A sum of squares for two coupled anharmonic coordinates

(a) A particle in two dimensions has H = −∇² + V with V = x²y² + 9y⁴ + x²/4 + 2xy (ħ²/2m = 1). E₀ is its lowest energy. Enclose E₀ between a sum of squares and a Gaussian.
(b) As in (a), with V = 4x²y² + 9y⁴ + x²/4 + 2xy.
(c) As in (a), with V = 9x²y² + 9y⁴ + x²/4 + 2xy.

Bounds are rounded outwards (lower ones down, upper ones up). Gaps and percentages come from the rounded numbers as printed.

(a) For any real vector field W, H = ΣAᵢ†Aᵢ + U with Aᵢ = ∂ᵢ + Wᵢ and U = V + div W − |W|². So E₀ ≥ min U.

W = (x/3, y/3) has div W = 2/3 and |W|² = x²/9 + y²/9, so
  U = x²y² + 9y⁴ + 5x²/36 + 2xy − y²/9 + 2/3
    = 9(y² − 19/162)² + (xy + 1/2)² + (5/36)(x + 18y/5)² + y²/5 + 427/1458
and E₀ ≥ 427/1458 > 0.292.

W = (x/3, 2y) has div W = 7/3 and |W|² = x²/9 + 4y², so
  U = x²y² + 9y⁴ + 5x²/36 + 2xy − 4y² + 7/3
    = 9(y² − 1/4)² + (xy + 3/4)² + (5/36)(x + 9y/5)² + y²/20 + 29/24
and E₀ ≥ 29/24 > 1.208.

W = (x/3 + y/3, x/3 + 2y) has div W = 7/3 and |W|² = 2x²/9 + 14xy/9 + 37y²/9, so
  U = x²y² + 9y⁴ + x²/36 + 4xy/9 − 37y²/9 + 7/3
    = 9(y² − 37/162)² + (xy + 2/9)² + x²/36 + 5291/2916
and E₀ ≥ 5291/2916 > 1.814.

Upper bound. Let ψ² be Gaussian with covariance C = [[α, κ], [κ, β]] and mean 0, so that its kinetic energy is tr C⁻¹/4. Here ⟨V⟩ = αβ + 2κ² + 27β² + α/4 + 2κ. With α = 1, β = 1/6 and κ = −1/15, E₀ ≤ (75/292 + 225/146) + (79/450 + 3/4 + 1/4 − 2/15) < 2.841.

So 1.814 ≤ E₀ ≤ 2.841, a gap of 34% of the zero-point energy (2.98). Numerically (uncertified) E₀ ≈ 2.7813. On the same scale the lower bounds 0.292, 1.208 and 1.814 miss it by 84%, 53% and 32%, and the upper by 2.0%.

(b) W = (x/2, y/2) has div W = 1 and |W|² = x²/4 + y²/4, so
  U = 4x²y² + 9y⁴ + 2xy − y²/4 + 1
    = 9(y² − 1/72)² + 4(xy + 1/4)² + 431/576
and E₀ ≥ 431/576 > 0.74.

W = (x/2, 2y) has div W = 5/2 and |W|² = x²/4 + 4y², so
  U = 4x²y² + 9y⁴ + 2xy − 4y² + 5/2
    = 9(y² − 2/9)² + 4(xy + 1/4)² + 65/36
and E₀ ≥ 65/36 > 1.80.

Upper bound. Here ⟨V⟩ = 4αβ + 8κ² + 27β² + α/4 + 2κ. With α = 1/2, β = 1/6 and κ = 0, E₀ ≤ (1/2 + 3/2) + (1/3 + 3/4 + 1/8) = 77/24 < 3.21.

So 1.80 ≤ E₀ ≤ 3.21, a gap of 44% of the zero-point energy (3.20). Numerically (uncertified) E₀ ≈ 3.107. On the same scale the lower bounds 0.74 and 1.80 miss it by 74% and 41%, and the upper by 3.2%.

(c) W = (x/2, y/2) has div W = 1 and |W|² = x²/4 + y²/4, so
  U = 9x²y² + 9y⁴ + 2xy − y²/4 + 1
    = 9(y² − 1/72)² + 9(xy + 1/9)² + 511/576
and E₀ ≥ 511/576 > 0.88.

W = (x/2, 2y) has div W = 5/2 and |W|² = x²/4 + 4y², so
  U = 9x²y² + 9y⁴ + 2xy − 4y² + 5/2
    = 9(y² − 2/9)² + 9(xy + 1/9)² + 35/18
and E₀ ≥ 35/18 > 1.94.

Upper bound. Here ⟨V⟩ = 9αβ + 18κ² + 27β² + α/4 + 2κ. With α = 1/3, β = 1/6 and κ = −1/60, E₀ ≤ (150/199 + 300/199) + (101/200 + 3/4 + 1/12 − 1/30) < 3.57.

So 1.94 ≤ E₀ ≤ 3.57, a gap of 47% of the zero-point energy (3.50). Numerically (uncertified) E₀ ≈ 3.447. On the same scale the lower bounds 0.88 and 1.94 miss it by 73% and 43%, and the upper by 3.5%.